An off-centre donor in a parabolic dot

The confinement has ω_x = 0.1, ω_y = 0.1 and ω_z = 0.5. In effective atomic units and without spin, H = ½p² + 0.005(x − 1)² + 0.005y² + 0.125z² − 1/r. Enclose E, the lowest level with even parity under y → −y and odd parity under z → −z, in the 3D continuum.

Bounds, including intermediate ones, are rounded outwards (lower ones down, upper ones up), and each ε up to which W ≥ 0 is proved is rounded down. Gaps and percentages come from the printed numbers.

Expanded, H = H₀ − 1/r with H₀ = ½p² + 0.005ρ² + 0.125z² − 0.01x + 0.005, where ρ² = x² + y². Its normal modes have Ω = 0.1 along x; Ω = 0.1 along y; Ω = 0.5 along z, with one quantum of 0.5 for the odd parity. So its spectrum in the sector starts at E₀ = 0.85.

Dropping the harmonic terms leaves the Coulomb level n = 2, so E ≥ −1/8. Giving 0.23p² to the attraction puts its level n = 2 at −0.125/0.46. Then H₀ − 0.23p² starts at 0.85·√0.54 ≥ 0.6246. Together, E ≥ 0.3528. From above, the trial function r e^(−λr) with nℓ, abs(m) = 2p, 0 has ⟨H⟩ = 0.5λ² − 0.5λ + 0.005 + 0.5775/λ², and λ = 1.2 gives E ≤ 0.5261.

To prove E ≥ ε, show that H − ε has no negative eigenvalue. For a share t of the kinetic energy, write H − ε = [t(p² + λ²)/2 − 1/r] + W. The bracket is diagonal in the Sturmians, which are Coulomb functions with the common exponent λ and ⟨1/r⟩ = 1. Its entries are tλn − 1, with n = radial nodes + ℓ + 1, so only the first few are negative. If W ≥ 0, then W ≥ WP(PWP)⁻¹PW for any projector P (Aronszajn), and with P on a few Sturmians that leaves a finite matrix. For one function φ, with w = ⟨s, Wφ⟩ on each Sturmian s, the determinant changes sign, so that one negative eigenvalue is lifted, if ⟨φ, Wφ⟩ + Σw²/(tλn − 1) < 0. Sturmians left out of a table have w = 0.

Take t = 0.342, λ = 1.3 and ε = 0.399. Then H₀ − 0.171p² starts at 0.85·√0.658 ≥ 0.68949. That is at least ε + tλ²/2 = 0.68799, so W ≥ 0. For the single Sturmian φ with nℓ, abs(m) = 2p, 0,
  Wφ = [1.7108/r − 1.239 + 0.005ρ² + 0.125z² − 0.01x]φ.
The table has each operator's element between s and φ at λ = 1. By scaling, w is their sum with the weights −1.239/1.3 ≈ −0.95308, 0.005/1.3³ ≈ 0.0022758, 0.125/1.3³ ≈ 0.056896 and −0.01/1.3² ≈ −0.0059172, plus 1.7108 for s = φ.
s (nℓ, abs(m)) | overlap | ρ² | z² | x | w | tλn − 1 | w²/(tλn − 1)
2p, 0 | 2 | 6 | 9 | 0 | 0.33036 | −0.1108 | −0.98500
3p, 0 | −1 | −9 | −27/2 | 0 | 0.16450 | 0.3338 | 0.081067
3d, 1 | 0 | 0 | 0 | −3 | 0.017752 | 0.3338 | 9.44e-4
4p, 0 | 0 | 9√10/5 | 27√10/10 | 0 | 0.49874 | 0.7784 | 0.31955
4d, 1 | 0 | 0 | 0 | √6/2 | −0.0072471 | 0.7784 | 6.75e-5
4f, 0 | 0 | −12√10/5 | 12√10/5 | 0 | 0.41454 | 0.7784 | 0.22076
5p, 0 | 0 | −3√5/5 | −9√5/10 | 0 | −0.11755 | 1.223 | 0.011298
5f, 0 | 0 | 6√5/5 | −6√5/5 | 0 | −0.14656 | 1.223 | 0.017563
The last column and ⟨φ, Wφ⟩ = 0.33036 add up to −0.0034 < 0. That lifts the bracket's only negative entry, so E ≥ 0.399.

A mixture φ = Σ c·s does better, at t = 0.27, λ = 1.5 and ε = 0.413. Then H₀ − 0.135p² starts at 0.85·√0.73 ≥ 0.72624. That covers ε + tλ²/2 = 0.71675. With ⟨X⟩ for ⟨s, Xφ⟩ at λ = 1.5,
  w = ⟨s, Wφ⟩ = 1.095·n·c − 1.533⟨1⟩ + 0.005⟨ρ²⟩ + 0.125⟨z²⟩ − 0.01⟨x⟩.
s (nℓ, abs(m)) | c | ⟨1⟩ | ⟨ρ²⟩ | ⟨z²⟩ | ⟨x⟩ | w | tλn − 1 | w²/(tλn − 1)
2p, 0 | 15 | 22.6667 | 37.8955 | 51.2214 | 0 | 4.6941 | −0.19 | −115.97
3p, 0 | −4 | −16.946 | −65.634 | −84.396 | 0 | 1.9605 | 0.215 | 17.877
3d, 1 | 0 | 0 | 0 | 0 | −28.422 | 0.28422 | 0.215 | 0.376
4p, 0 | −1 | 1.5497 | 48.363 | 54.766 | 0 | 0.33187 | 0.62 | 0.178
4d, 1 | 0 | 0 | 0 | 0 | 16.986 | −0.16986 | 0.62 | 0.0465
4f, 0 | −1 | −2.66667 | −62.1442 | 35.4775 | 0 | 3.8320 | 0.62 | 23.684
5p, 0 | 0 | 1.4142 | −11.216 | −4.2534 | 0 | −2.7557 | 1.025 | 7.4087
5d, 1 | 0 | 0 | 0 | 0 | −0.66908 | 0.0066908 | 1.025 | 4.37e-5
5f, 0 | 0 | 0.94281 | 34.187 | −5.9027 | 0 | −2.0122 | 1.025 | 3.9502
5g, 1 | 0 | 0 | 0 | 0 | 3.7562 | −0.037562 | 1.025 | 0.00138
6p, 0 | 0 | 0 | −3.8702 | −10.557 | 0 | −1.3390 | 1.43 | 1.2538
6d, 1 | 0 | 0 | 0 | 0 | −1.3522 | 0.013522 | 1.43 | 1.28e-4
6f, 0 | 0 | 0 | −2.5980 | −10.735 | 0 | −1.3549 | 1.43 | 1.2837
6g, 1 | 0 | 0 | 0 | 0 | −1.1878 | 0.011878 | 1.43 | 9.87e-5
6h, 0 | 0 | 0 | 10.017 | −10.017 | 0 | −1.2020 | 1.43 | 1.0104
7p, 0 | 0 | 0 | 1.8030 | 3.4557 | 0 | 0.44098 | 1.835 | 0.106
7f, 0 | 0 | 0 | −1.7311 | 4.1654 | 0 | 0.51202 | 1.835 | 0.143
7h, 0 | 0 | 0 | −2.8916 | 2.8916 | 0 | 0.34699 | 1.835 | 0.0656
Here Σ cw = 58.41 and the last column sums to −58.59. Their total is negative, so E ≥ 0.413.

Now P takes all Sturmians with n ≤ N. The upper bound is Rayleigh–Ritz's in the same shells, with its own λ, and both are checked in interval arithmetic.
N | functions | λ | t | lower | upper | gap/binding | seconds, given λ
2 | 1 | 1.3 | 0.342 | 0.399 | 0.53 | 0.31 | 0.01
3 | 3 | 1.8 | 0.213 | 0.405 | 0.486 | 0.19 | 0.02
4 | 7 | 1.5 | 0.273 | 0.4164 | 0.442 | 0.060 | 0.02
6 | 22 | 1.5 | 0.27 | 0.4213 | 0.4248 | 0.0082 | 0.02
8 | 50 | 2 | 0.1748 | 0.42251 | 0.42325 | 0.0017 | 0.05
11 | 125 | 2 | 0.1746 | 0.422839 | 0.422883 | 1.0e-4 | 0.2
15 | 308 | 2 | 0.1746 | 0.42285894 | 0.42286032 | 3.2e-6 | 1
18 | 525 | 2.5 | 0.1198 | 0.42285978 | 0.42285989 | 2.6e-7 | 4
The binding energy obeys 0.42714011 ≤ E₀ − E ≤ 0.42714022, and relative gaps use its lower end. The earlier lower bounds fall short of the best upper one by 128% (free atom), 16% (shared kinetic energy), 5.6% (one-function projection) and 2.3% (mixture).

Keeping only the lowest angular momenta, at N = 11 and the same λ, with t searched afresh:
max ℓ | its weight in ψ at N = 18 (uncertified) | lower | upper
1 | 0.9172 | 0.409 | 0.475
2 | 0.0023 | 0.409 | 0.474
3 | 0.0731 | 0.4213 | 0.4301
4 | 4.4e-4 | 0.4214 | 0.4299
5 | 0.0063 | 0.42264 | 0.4240

At N = 11 and λ = 2, a small t leaves more Sturmians with tλn < 1, and a large t makes W ≥ 0 fail sooner:
t | 1/(tλ) | W ≥ 0 is proved up to ε = | lower
0.02 | 25.0 | 0.8014 | none found
0.04 | 12.5 | 0.7528 | none found
0.1 | 5.00 | 0.6063 | 0.42259
0.1746 | 2.86 | 0.4230 | 0.422839
0.34 | 1.47 | 0.0105 | 0.010

The best Ritz function's moments (uncertified), with the first trial's in brackets, are ⟨1/r⟩ ≈ 0.507 (0.600), ⟨x²⟩ ≈ 1.91 (1.04), ⟨y²⟩ ≈ 1.88 (1.04), ⟨z²⟩ ≈ 2.54 (3.13) and ⟨x⟩ ≈ 0.145 (0).

Other levels, bounded the same way:
sector | level | lower | upper | level − E ≥ | ≤
even in y, even in z | 1 | −0.39848 | −0.39845 | −0.82134 | −0.82130
odd in y, even in z | 1 | 0.12910 | 0.12911 | −0.29376 | −0.29374
odd in y, odd in z | 1 | 0.67793 | 0.67796 | 0.25507 | 0.25511

Varying the offset, which leaves E₀ the same:
offset | binding at least | at most
0.1 | 0.43137 | 0.43138
0.6 | 0.42987 | 0.42988
1 | 0.42714 | 0.42715
1.3 | 0.42418 | 0.42420